Closed-form bounds for a C₂₁H₁₅ radical with four hexagons in the Hubbard model

The molecule is C₂₁H₁₅, with the SMILES [CH2]c1ccc2c(ccc3cc4cccc(C=C)c4cc32)c1. Its 21 carbons, numbered in that order, have one π orbital each, and the 24 bonds are 1–2–…–17, 18–19–20, 2–21, 5–20, 6–21, 9–20, 11–18 and 15–18. The Hamiltonian is H = −t Σ hᵢⱼ + U Σ nᵢ↑nᵢ↓, where hᵢⱼ = Σσ (c†ᵢσ cⱼσ + h.c.) hops along a bond. Here t = 1 and U = 2, so energies are in units of t.

We bracket E₀, the lowest energy of this finite lattice model with 21 π electrons, from the bond graph and its spectrum. Working figures are rounded, while bounds come from interval arithmetic.

Bounds are rounded outwards (lower ones down, upper ones up), and working figures to the nearest. Gaps and percentages come from the printed bounds.

The graph is bipartite, with the 11 atoms 1, 3, 5, 7, 9, 11, 13, 15, 17, 19 and 21 on one sublattice and 10 on the other, so by Lieb's theorem the ground state has spin 1/2. Its adjacency matrix A has one zero eigenvalue, and the others are ±x, where y = x² solves y¹⁰ − 24y⁹ + 241y⁸ − … + 93 = 0. So x = 2.5067, 2.2517, 1.8888, 1.5597, 1.4698, 1.3022, 1.1269, 0.9298, 0.6941 and 0.4166. Dropping the repulsion gives E₀ ≥ −2Σx ≥ −28.293.

At half filling the repulsion equals Σ(nᵢ − 1)². Shared equally among each atom's bonds, it leaves 24 dimers, whose lowest states are singlets at w/2 − √(w²/4 + 4), with w the mean of 2/degree over the two ends.

degrees | bonds | w | energy ≥
1 and 2 | 1 | 3/2 | −1.3861
1 and 3 | 1 | 4/3 | −1.4416
2 and 2 | 4 | 1 | −1.5616
2 and 3 | 13 | 5/6 | −1.6263
3 and 3 | 5 | 2/3 | −1.6943

These add up to −38.6875, worse than dropping the repulsion. Give each atom all of its repulsion and half of each hop. Its d neighbours act as one orbital with hopping √d/2, so that star's lowest energy is 0.5 − √(0.25 + d). With two of degree 1, 11 of degree 2 and eight of degree 3, E₀ ≥ −2×0.6181 − 11×1.0000 − 8×1.3028 = −22.6586.

Langer and Mattis's bound splits H − 10.5 by spin, into two copies of Tσ + 0.5Σsᵢ(nᵢσ − ½), where Tσ is one spin's hopping and sᵢ = 2nᵢ,−σ − 1 = ±1 is conserved. With s the diagonal matrix of those signs, each is at least −½tr√(A² + 0.25 − 0.5(As + sA)). Changing sign on one sublattice reverses only the last term, so by concavity it can be dropped:
E₀ ≥ 10.5 − tr√(A² + 0.25) ≈ 10.5 − 2(2.5561 + 2.3065 + 1.9539 + 1.6379 + 1.5525 + 1.3949 + 1.2328 + 1.0557 + 0.8554 + 0.6508) − 0.5 = −20.3930, and the certified bound is E₀ ≥ −20.394.

For upper bounds, let the two spins fill the negative levels of −A with opposite staggered potentials ±Δ. At Δ = 0.3, with ω = √(x² + Δ²), each eigenvalue ±x contributes −x²/ω to the hopping energy and Δ/ω to the total staggered moment.

x | eigenvalues | ω | x²/ω | Δ/ω
2.5067 | 2 | 2.5246 | 2.4889 | 0.1188
2.2517 | 2 | 2.2716 | 2.2320 | 0.1321
1.8888 | 2 | 1.9125 | 1.8654 | 0.1569
1.5597 | 2 | 1.5883 | 1.5316 | 0.1889
1.4698 | 2 | 1.5001 | 1.4401 | 0.2000
1.3022 | 2 | 1.3363 | 1.2690 | 0.2245
1.1269 | 2 | 1.1661 | 1.0890 | 0.2573
0.9298 | 2 | 0.9770 | 0.8849 | 0.3071
0.6941 | 2 | 0.7562 | 0.6371 | 0.3967
0.4166 | 2 | 0.5134 | 0.3381 | 0.5843
0.0000 | 1 | 0.3000 | 0.0000 | 1.0000

The hopping energy is −27.5522, and the moment per atom is m = 0.29206. Each atom's double occupancy is (1 − mᵢ²)/4, and uneven moments only lower the total, so this spin-density wave's repulsion is at most 10.5(1 − m²) ≈ 9.6044, and E₀ ≤ −17.947. A self-consistent unrestricted determinant reaches −18.078, with |n↑ − n↓| = 0.75 (1), 0.38 (17), 0.35 (21), 0.27 (3), 0.25 (10, 16), 0.24 (19), 0.23 (12), 0.21 (4, 7, 8, 14), 0.20 (2), 0.19 (5), 0.18 (15), 0.17 (13), 0.15 (6), 0.14 (20), 0.13 (9, 18) and 0.12 (11) on the atoms in brackets.

A product of singlets puts the six-electron ground state on the hexagons {2, 3, 4, 5, 6, 21} and {9, 10, 11, 18, 19, 20} (at most −5.4094 each) and the two-electron one on 7–8, 12–13, 14–15 and 16–17 (1 − √5 = −1.2361 each), and leaves one electron on atom 1. The other eight bonds average to zero, so E₀ ≤ −15.763.

With the unrestricted determinant, −20.394 ≤ E₀ ≤ −18.078, a gap of 13% of that state's binding energy from separate atoms. The ground state is also a trial state at any other U′, with energy E₀ + (U′ − 2)D, where D = Σ⟨nᵢ↑nᵢ↓⟩. Langer and Mattis's bound is −28.293 at U′ = 0 and −12.969 at U′ = 5.5, so (−12.969 + 18.078)/3.5 ≤ D ≤ (−18.078 + 28.293)/2. The mean double occupancy D/21 therefore lies between 0.069 and 0.244.